The spin of four strongly repelling electrons on an open sawtooth chain of 5 triangles

The 11 sites have one orbital each, and the 15 bonds are 1–2–3–4–5–6, 1–7, 2–7, 2–8, 3–8, 3–9, 4–9, 4–10, 5–10, 5–11 and 6–11. The Hamiltonian is H = −t Σ hᵢⱼ + U Σ nᵢ↑nᵢ↓, where hᵢⱼ = Σσ (c†ᵢσ cⱼσ + h.c.) hops along a bond. Here t = −1, so energies are in units of |t|.

This finite Hubbard model holds four electrons, and E(S) is its lowest energy with total spin S. Which spin does the ground state have at large U, and from which U on can that be proved?

Each U that suffices for the proof is rounded up, as are bounds marked ≤, and any U up to which a trial state wins is rounded down. Ratios and percentages come from the printed numbers.

The one-electron levels are −1.87228, −1.59369, −1.37033, −1.26478, −1 (twice), 0.20102, 0.79682, 1.63081, 2.44579 and 3.02664. The fully polarized state fills the lowest four, for an energy of −6.1011 at any U. Let T be the hopping, P project on states with no doubly occupied site, and Q = 1 − P. At U = ∞ only PTP is left.

S | multiplets in P | in Q | lowest of T | lowest of PTP
0 | 660 | 550 | −6.9319 | −5.8608
1 | 990 | 495 | −6.7086 | −5.9907
2 | 330 | 0 | −6.1011 | −6.1011

The quintet wins at U = ∞, and since that state feels no repulsion, its energy E* ≈ −6.1011 is an upper bound at every U. For another spin, let γ be the height of PTP above E*, and κ the depth of T below E*, so that Q(H − E*)Q ≥ U − κ. With B = QTP, the Schur complement shows that this spin lies above E* once U > κ + ‖B(PTP − E*)⁻¹B†‖, and more crudely once U > κ + ‖B‖²/γ. For S = 1 the crude value is about 0.6075 + 14.32/0.1104. Keeping all of QHQ gives the exact U at which the spin passes E*. Each value is rounded up and verified (4.8 s in all), and covers every larger U.

S | κ | γ | ‖B‖² | U that suffices: crude | with the resolvent | with all of QHQ
0 | 0.8308 | 0.2403 | 23.94 | 101 | 5.91 | 1.97
1 | 0.6075 | 0.1104 | 14.32 | 131 | 5.75 | 2

So the ground state is a quintet for every U ≥ 2. The crude test asks for 66 times that, and the resolvent for 3.0 times. Trial states show where full polarization fails. Moving the top electron to the lowest orbital with its spin reversed gains 0.6075, and costs U times the double occupancy Σ⟨nᵢ↑⟩⟨nᵢ↓⟩ = 4×0.0837×0.0191 + 2×0.5642×0.1572 + 2×0.4509×0.2983 + 2×0.2600×0.0064 ≈ 0.456. A Gutzwiller factor g on the doubly occupied amplitudes trades one for the other.

g | ⟨T⟩ − E* ≤ | double occupancy ≤ | beats E* for U <
1 | −0.6074 | 0.45609 | 1.33
0.7 | −0.4449 | 0.29122 | 1.52
0.5 | −0.0809 | 0.17331 | 0.46
0.3 | 0.5534 | 0.07018 | never

The best state with one reversed spin beats E* up to U = 1.99. The threshold for full polarization therefore lies between 1.99 and 2. The table's best Gutzwiller state gets to 76% of the latter. Uncertified values of E(S) − E*, for the spins that depend on U, are:

U | S = 0 | S = 1
0.5 | −0.533 | −0.397
1 | −0.295 | −0.223
2 | 0.003 | 0.0003
5 | 0.117 | 0.053
10 | 0.170 | 0.078

Other electron numbers N < 11 go the same way, where no spin has over 2600 multiplets.

N | E* | other S | κ | γ | ‖B‖² | U with the resolvent | with all of QHQ
2 | −3.4660 (S = 1) | 0 | 0.2786 | 0.0939 | 13.05 | 7 | 3.26
3 | −4.8363 (S = 3/2) | 1/2 | 0.5020 | 0.0972 | 13.93 | 6.35 | 2.54